Eight spins with all-to-all anisotropic exchange: bounds from sums of squares

Eight spins ½ in a fully symmetric state have antiferromagnetic couplings along x and ferromagnetic ones along y, in a field (8, 0, 20). On the 9 states of S = 4, with [S_x, S_y] = iS_z,
H = S_x² − S_y² − 8 S_x − 20 S_z.
Bound the lowest eigenvalue E.

Bounds are rounded outwards (lower ones down, upper ones up). Gaps and percentages come from the printed numbers, unless stated otherwise.

A coherent state along the unit vector n has ⟨S_x²⟩ = 14 n_x² + 2, so ⟨H⟩ = 14 n_x² − 14 n_y² − 32 n_x − 80 n_z. At n = (0.29, 0, √0.9159), E ≤ −84.664. At the unrounded minimum the curvatures of ⟨H⟩/S are 13.878 and 27.302, so harmonic fluctuations would lower its −84.6653 by (√27.302 − √13.878)²/4, to −85.2277 (uncertified). With m the projection on the unrounded best n, the states m = 3 and 2 lie 20.6 and 41.4 above m = 4, and |⟨4|H|2⟩| ≈ 5.07. Mixing m ≥ 2 gives E ≤ −85.2783 and m ≥ 0 gives E ≤ −85.2933.

Berezin–Lieb. H is an integral over coherent-state projectors, which resolve the identity, of a function found by S_x → 5 n_x and S_x² → 5·5.5 n_x² − 2.5. So E is at least that function's minimum on the sphere. The function is 27.5 n_x² − 27.5 n_y² − 40 n_x − 100 n_z. Adding 52.25 (n² − 1) and completing squares, E ≥ −52.25 − 20²/79.75 − 50²/52.25 ≥ −105.113.

Real squares. Adding 2.3 times the Casimir S_x² + S_y² + S_z² = 20 gives H + 46 = 3.3 S_x² + 1.3 S_y² + 2.3 S_z² − 8 S_x − 20 S_z. Completing each square, E ≥ −46 − 4²/3.3 − 10²/2.3 ≥ −94.327. Equality would need the sharp values S_x ≈ 1.21, S_y = 0 and S_z ≈ 4.35, against ΔS_x ΔS_y ≥ |⟨S_z⟩|/2 ≈ 2.175.

Complex squares are positive too, and bring in the commutators:
A = 3.36 S_x + 2.07 iS_y − 3.78, A†A = 11.2896 S_x² + 4.2849 S_y² − 25.4016 S_x − 6.9552 S_z + 14.2884,
B = 2.36 S_z − 0.44 iS_y − 8.965, B†B = 0.1936 S_y² + 5.5696 S_z² − 1.0384 S_x − 42.3148 S_z + 80.371225.
With 2.36 times the Casimir,
H + 47.2 = 3.36 S_x² + 1.36 S_y² + 2.36 S_z² − 8 S_x − 20 S_z = A†A/3.36 + B†B/2.36 + r S_y² − 3.78²/3.36 − 8.965²/2.36,
where r = 1.36 − 2.07²/3.36 − 0.44²/2.36 ≈ 0.0027 > 0. So E ≥ −47.2 − 3.78²/3.36 − 8.965²/2.36 ≥ −85.509.

Diagonalization gives E ≤ −85.293551, which is about 0.628 below the best coherent state's −84.6653. Gaps are shares of that 0.628. The ground state's unrounded moments give ⟨A†A/3.36⟩ ≈ 0.064, ⟨B†B/2.36⟩ ≈ 0.14 and ⟨r S_y²⟩ ≈ 0.0074. The harmonic estimate is too high by 10%. The best sums of squares of polynomials of degree d in the spin give these bounds, beside the (uncertified) moments of their dual solutions. Each row has its own certificate, which isn't printed, so d = 1 can beat the rounded squares above.
d | operators | E ≥ | gap | ⟨S_x²⟩ | ⟨S_y²⟩ | ⟨S_z²⟩ | ⟨S_x⟩ | ⟨S_z⟩ | time
1 | 4 | −85.499647 | 33% | 2.44 | 3.07 | 14.49 | 1.13 | 3.79 | 20 ms
2 | 9 | −85.293552 | 0.00016% | 2.59 | 2.75 | 14.65 | 1.13 | 3.80 | 60 ms
exact | – | −85.293552 | – | 2.59 | 2.75 | 14.65 | 1.13 | 3.80 | –

For other spins, with the linear terms multiplied by S/4, the energy, that scale and each method's gap are below. The row S = 4 uses the figures above, and the others unrounded ones.
S | E ≤ | scale | Berezin–Lieb | real squares | d = 1 | d = 2
2 | −21.470 | 0.261 | 3802% | 1656% | 76% | ≤0.01%
4 | −85.293 | 0.628 | 3156% | 1438% | 33% | 0.00016%
8 | −339.709 | 1.37 | 2885% | 1349% | 15% | ≤0.01%
16 | −1355.583 | 2.87 | 2760% | 1308% | 7.5% | ≤0.01%